Two strictly correlated electrons in a triple dot

In continuous three-dimensional space, the density ρ is a sum of normalized Gaussians ∝ exp(−a|r − R|²) with centres R on the z axis: weight 0.5 with a = 1 at z = 0, weight 1 with a = 1 at z = 2 and weight 0.5 with a = 2 at z = 6. At distance d the two electrons repel with 1/d. V is the least mean repulsion of any plan, a joint distribution of their positions with density ρ.

Bounds on V are rounded outwards (lower ones down, upper ones up). Percentages come from the printed numbers.

Let s be the distance from the z axis. Each electron has ⟨z⟩ = 2.5, a variance of 5.19 in z, and ⟨s²⟩ = 0.875. The mean d² is at most 4(5.19 + 0.875), which would need a fixed centre of mass. As 1/d is falling and convex in d², V ≥ 0.203, which misses by 18% of V (in percentages, the best upper bound below stands for V). Independent electrons would repel by 0.523 (uncertified).

Putting them on opposite sides of the axis keeps ρ and maximizes d² = (z − z′)² + (s + s′)², which leaves a transport problem in the half-plane of (z, s). On a mesh, a plan that pairs cells gives an upper bound. A bilinear Kantorovich potential with u(r) + u(r′) ≤ 1/d everywhere gives V ≥ ∫ρu. Both allow for the curvature of 1/d, at most 2/d³, inside the cells, and for the density beyond the mesh.
cells | V ≥ | V ≤ | gap/V | time
18×6 | 0.2240 | 0.2522 | 11% | 0.2 s
30×10 | 0.2438 | 0.2501 | 2.5% | 0.5 s
48×16 | 0.24758 | 0.24935 | 0.71% | 4 s
72×24 | 0.24843 | 0.24910 | 0.27% | 36 s
108×36 | 0.248715 | 0.248999 | 0.11% | 410 s

Moving the dots, with their shapes fixed (72×24 cells):
centres | V ≥ | V ≤
0, 0.5, 1.5 | 0.4268 | 0.4283
0, 1, 3 | 0.3469 | 0.3480
0, 3, 9 | 0.1932 | 0.1938

The rest is uncertified, from the finest mesh. For an electron at a given z, the table has the density per unit length, the mean number to its left, its partner's mean position and distance, u on and off the axis, and half the Hartree potential on the axis, which an independent partner would give. Only the potentials' slopes are comparable.
z | per length | number to the left | partner's z | distance | u, s = 0 | u, s = 0.8 | ½v_H
−1 | 0.10 | 0.04 | 2.4 | 3.7 | 0.069 | 0.058 | 0.41
0 | 0.29 | 0.25 | 3.0 | 3.5 | 0.149 | 0.134 | 0.57
1 | 0.31 | 0.54 | 4.8 | 4.4 | 0.188 | 0.183 | 0.68
2 | 0.57 | 1.00 | 4.3 | 4.2 | 0.230 | 0.224 | 0.75
3 | 0.21 | 1.42 | 0.1 | 3.4 | 0.175 | 0.160 | 0.59
4 | 0.01 | 1.50 | 0.3 | 4.1 | 0.101 | 0.092 | 0.44
5 | 0.05 | 1.51 | 0.4 | 4.9 | 0.051 | 0.045 | 0.46
6 | 0.40 | 1.75 | 1.4 | 4.8 | 0.012 | 0.006 | 0.57

The plan has a correlation coefficient of −0.40 along the axis and −0.92 across it. Its mean d² is 17.85, against the limit of 24.3, and d has mean 4.157 and spread 0.75. With 0.54 electrons below z = 1, both lie on one side of it with probability 0.46; the least possible is 0.46, and independence gives 0.61.